An electron in a plane with charges 1 and −0.25 at a separation of 0.5: a moment bootstrap for the energy, and which identities to add

An electron moves in the xz plane around two fixed point charges on the z axis: A, of charge 1, at z = −0.25, and B, of charge −0.25, at z = 0.25. Its distances are a from A and b from B. E is the ground-state energy. In atomic units, without the constant Coulomb energy between A and B,
  H = −∇²/2 + V, with V = 1/(4b) − 1/a.
A large variational calculation gives E ≈ −1.50538 (computed), and the continuum starts at 0. The task is to prove a lower bound without a basis set.

Use the elliptic coordinates λ = 2(a + b) and μ = 2(a − b), and let p = λ² − μ², so that λ ≥ 1, −1 ≤ μ ≤ 1 and V = 5μ/p − 3λ/p. The lowest state is unique and has no nodes, so it is a function of λ and μ. With Δ = ∇²,
  |∇λ|² = 16(λ² − 1)/p, |∇μ|² = 16(1 − μ²)/p, ∇λ·∇μ = 0, Δλ = 16λ/p, Δμ = −16μ/p.

Let ψ be the lowest state, ⟨X⟩ the mean of X with weight |ψ|², and g = ∇ ln ψ. For any function f, ⟨f(H − E)⟩ = 0, which after integrating by parts reads
  ⟨f|g|²/2 + f(V − E) − Δf/4⟩ = 0.
For any vector field Y, integrating by parts gives
  ⟨Y·g + div Y/2⟩ = 0,
where div(h∇v) = ∇h·∇v + hΔv. Here Y and ∇f must stay bounded near the charges, have no jumps, and grow at most like a power, so that no boundary term is left. The bootstrap keeps a few of these identities, forgets that they come from a wave function, and allows any probability distribution of the configuration and of g that satisfies them. The bound is the lowest energy of any allowed distribution. An identity that this distribution already satisfies can't improve it alone. One that it violates may not either, if other distributions tie with it. To prove a bound, add the identities with multipliers, so that f and Y become sums. Completing the square in g gives
  ⟨f(V − E) − Δf/4 + div Y/2 − |Y|²/(2f)⟩ ≤ 0, provided that f ≥ 0.
So if the function in these brackets is nowhere negative with E₀ in place of E, then (E − E₀)⟨f⟩ ≥ 0, and E ≥ E₀. “Proved” means that this was verified rigorously for all configurations by Bernstein subdivision. Proved bounds are rounded down, and the gaps and their percentages come from the bounds and E as printed. Limits are for ε → 0⁺, and a vanishing probability can still add to a mean that is large there. The distributions are rounded, so they meet even the kept identities only to within about 3% of their terms.

Each round scans a list of 29 simple identities for single additions, taking each f with its matching Y. It also looks for groups, by adding all the identities up to some degree and, if they gain, dropping the least useful in turn. It sets aside additions that gain too little, are numerically doubtful, or would bring more than 6 new identities or 17 in all. Of the rest it keeps the one with the largest estimate of ln(old gap/new gap)/(n + 1), even if another has a better bound. Here n is the number of identities added, and the gap is to the computed E. Any other additions shown are picked afterwards, and only if their bounds are worse and don't nearly tie. The tests on the distributions also come afterwards, and play no part in the choice.

Start with (1) and (2):
  (1) f = 1: ⟨|g|²⟩/2 + 5⟨μ/p⟩ − 3⟨λ/p⟩ − E = 0.
  (2) Y = ∇λ: ⟨∇λ·g⟩ + 8⟨λ/p⟩ = 0.
With f = 1 and Y = ∇λ, E ≥ −8 is proved, which leaves a gap of 6.5 to the computed E.
The allowed distribution with the lowest energy is about this one (computed), which no wave function has:
  probability 1 at λ = 1/ε + 1, μ = 0 (far away, in the midplane), with g = −∇λ
  probability 4ε at λ = 1, μ = ε − 1 (at A), with g = −∇λ

Round 1. Some of the candidate identities, tested on this distribution with E = −8:
  (3) Y = λ∇μ: ⟨λ∇μ·g⟩ − 8⟨λμ/p⟩ = 0.
    Here the left side is 0 + 16.0 ≈ 16.0.
  (4) Y = ∇μ: ⟨∇μ·g⟩ − 8⟨μ/p⟩ = 0.
    Here the left side is 0 + 16.0 ≈ 16.0.
  (5) Y = μ∇μ: ⟨μ∇μ·g⟩ + 8⟨1/p⟩ − 16⟨μ²/p⟩ = 0.
    Here the left side is 0 + 16.0 − 32.0 ≈ −16.0.
  (6) f = λ: ⟨λ|g|²⟩/2 − 4⟨λ/p⟩ − 3⟨λ²/p⟩ + 5⟨λμ/p⟩ − E⟨λ⟩ = 0.
    Here the left side tends to +∞.
  (7) Y = λ∇λ: ⟨λ∇λ·g⟩ + 16⟨λ²/p⟩ − 8⟨1/p⟩ = 0.
    Here the left side tends to −∞.
Adding identities to those kept so far would give (computed):
  (3): E ≥ −4.0
  (4): E ≥ −1.8
  (5): E ≥ −3.4
  (6) and (7): E ≥ −6.2
Keep (4). With f = 1 and Y = 0.471∇λ + 0.54∇μ, E ≥ −1.78 is proved, which leaves a gap of 0.27.
The allowed distribution with the lowest energy is about this one (computed), which no wave function has:
  probability 0.64 at λ = 1/ε + 1, μ = 0 (far away, in the midplane), with g = −0.471∇λ − 0.54∇μ
  probability 0.36 at λ = 1, μ = −0.64 (between A and B, 0.090 from A), with g = −0.471∇λ − 0.54∇μ

Round 2. Some of the candidate identities, tested on this distribution with E = −1.78:
  (8) Y = μ²∇λ: ⟨μ²∇λ·g⟩ + 8⟨λμ²/p⟩ = 0.
    Here the left side is 0 + 2.00 ≈ 2.00.
  (9) f = μ: ⟨μ|g|²⟩/2 + 4⟨μ/p⟩ − 3⟨λμ/p⟩ + 5⟨μ²/p⟩ − E⟨μ⟩ = 0.
    Here the left side is −0.54 − 1.56 + 1.17 + 1.25 − 0.41 ≈ −0.09.
  (10) Y = μ∇λ: ⟨μ∇λ·g⟩ + 8⟨λμ/p⟩ = 0.
    Here the left side is 0 − 3.12 ≈ −3.12.
  (6) as above.
    Here the left side tends to +∞.
  (3) as above.
    Here the left side is −3.11 + 3.12 ≈ 0.01.
  (5) as above.
    Here the left side is 1.99 + 4.88 − 4.00 ≈ 2.87.
Adding identities to those kept so far would give (computed):
  (8): no gain (meaning under about 1% of what is left to gain)
  (6), (9) and (10): E ≥ −1.557
  (3): no gain
  (5): E ≥ −1.692
Keep (6), (9) and (10). Leaving one of them out would give, for example (computed):
  (9) and (10) alone: E ≥ −1.688
  (6) and (9) alone: E ≥ −1.592
With f = 1 + 0.016λ − 0.079μ and Y = (0.4865 − 0.03μ)∇λ + 0.547∇μ, E ≥ −1.558 is proved, which leaves a gap of 0.053.
The allowed distribution with the lowest energy is about this one (computed), which no wave function has:
  probability 0.45 at λ = 2.77, μ = −1 (on the axis, 0.44 from A), with g = −0.46∇λ − 0.487∇μ
  probability 0.33 at λ = 3.18, μ = 0.17 (0.75 from B), with g = −0.464∇λ − 0.527∇μ
  probability 0.22 at λ = 1, μ = −0.07 (between A and B, 0.23 from A), with g = −0.478∇λ − 0.535∇μ
  probability 0.37ε at λ = 1, μ = ε − 1 (at A), with g = −0.472∇λ − 0.5∇μ

Round 3. Some of the candidate identities, tested on this distribution with E = −1.558:
  (5) as above.
    Here the left side is 0.09 + 4.05 − 4.07 ≈ 0.07.
  (8) as above.
    Here the left side is −3.38 + 3.01 ≈ −0.37.
  (7) as above.
    Here the left side is −16.2 + 20.1 − 4.0 ≈ −0.1.
  (11) f = μ²: ⟨μ²|g|²⟩/2 − 8⟨1/p⟩ + 16⟨μ²/p⟩ − 3⟨λμ²/p⟩ + 5⟨μ³/p⟩ − E⟨μ²⟩ = 0.
    Here the left side is 0.78 − 4.05 + 4.07 − 1.13 − 1.26 + 0.72 ≈ −0.87.
Adding identities to those kept so far would give (computed):
  (5): no gain
  (7): no gain
  (8) and (11): E ≥ −1.532
Keep (8) and (11). Leaving one of them out would give, for example (computed):
  (8) alone: no gain
  (11) alone: E ≥ −1.553
With f = 1 + 0.015λ − 0.068μ − 0.033μ² and Y = (0.4802 − 0.028μ − 0.018μ²)∇λ + 0.5677∇μ, E ≥ −1.533 is proved, which leaves a gap of 0.028.
The allowed distribution with the lowest energy is about this one (computed), which no wave function has:
  probability 0.595 at λ = 2.83, μ = −0.83 (0.50 from A), with g = −0.456∇λ − 0.528∇μ
  probability 0.22 at λ = 3.16, μ = 0.41 (0.69 from B), with g = −0.459∇λ − 0.56∇μ
  probability 0.097 at λ = 1, μ = −0.82 (between A and B, 0.045 from A), with g = −0.468∇λ − 0.541∇μ
  probability 0.088 at λ = 1, μ = 0.43 (between A and B, 0.14 from B), with g = −0.474∇λ − 0.579∇μ

Round 4. Some of the candidate identities, tested on this distribution with E = −1.533:
  (3) as above.
    Here the left side is −2.79 + 2.87 ≈ 0.08.
  (12) f = λ²: ⟨λ²|g|²⟩/2 + 8⟨1/p⟩ − 16⟨λ²/p⟩ − 3⟨λ³/p⟩ + 5⟨λ²μ/p⟩ − E⟨λ²⟩ = 0.
    Here the left side is 12.4 + 4.1 − 20.5 − 8.9 − 3.2 + 11.0 ≈ −5.1.
  (13) f = λ³: ⟨λ³|g|²⟩/2 + 24⟨λ/p⟩ − 36⟨λ³/p⟩ − 3⟨λ⁴/p⟩ + 5⟨λ³μ/p⟩ − E⟨λ³⟩ = 0.
    Here the left side is 35 + 17 − 106 − 24 − 7 + 32 ≈ −53.
  (14) Y = μ³∇μ: ⟨μ³∇μ·g⟩ + 24⟨μ²/p⟩ − 32⟨μ⁴/p⟩ = 0.
    Here the left side is 0.51 + 6.69 − 5.66 ≈ 1.54.
  (15) Y = μ²∇μ: ⟨μ²∇μ·g⟩ + 16⟨μ/p⟩ − 24⟨μ³/p⟩ = 0.
    Here the left side is −0.89 − 4.07 + 4.79 ≈ −0.17.
  (7) as above.
    Here the left side is −16.4 + 20.5 − 4.1 ≈ 0.0.
Adding identities to those kept so far would give (computed):
  (3), (12), (13) and (14): E ≥ −1.5118
  (15): E ≥ −1.5310
  (7): no gain
Keep (3), (12), (13) and (14). Leaving one of them out would give, for example (computed):
  (3), (12) and (13) alone: E ≥ −1.5173
  (3), (12) and (14) alone: E ≥ −1.5256
With f = 1 + 0.05103λ − 0.0564μ − 0.0077λ² − 0.046μ² + 0.00046λ³ and Y = (0.49859 − 0.0271μ − 0.018μ²)∇λ + (0.56781 + 0.02λ + 0.005μ³)∇μ, E ≥ −1.512 is proved, which leaves a gap of 0.0066.
One more round was tried, but did not end in a better proved bound.

With 12 identities, the gap is 0.10% of the first one, and 0.44% of the binding energy.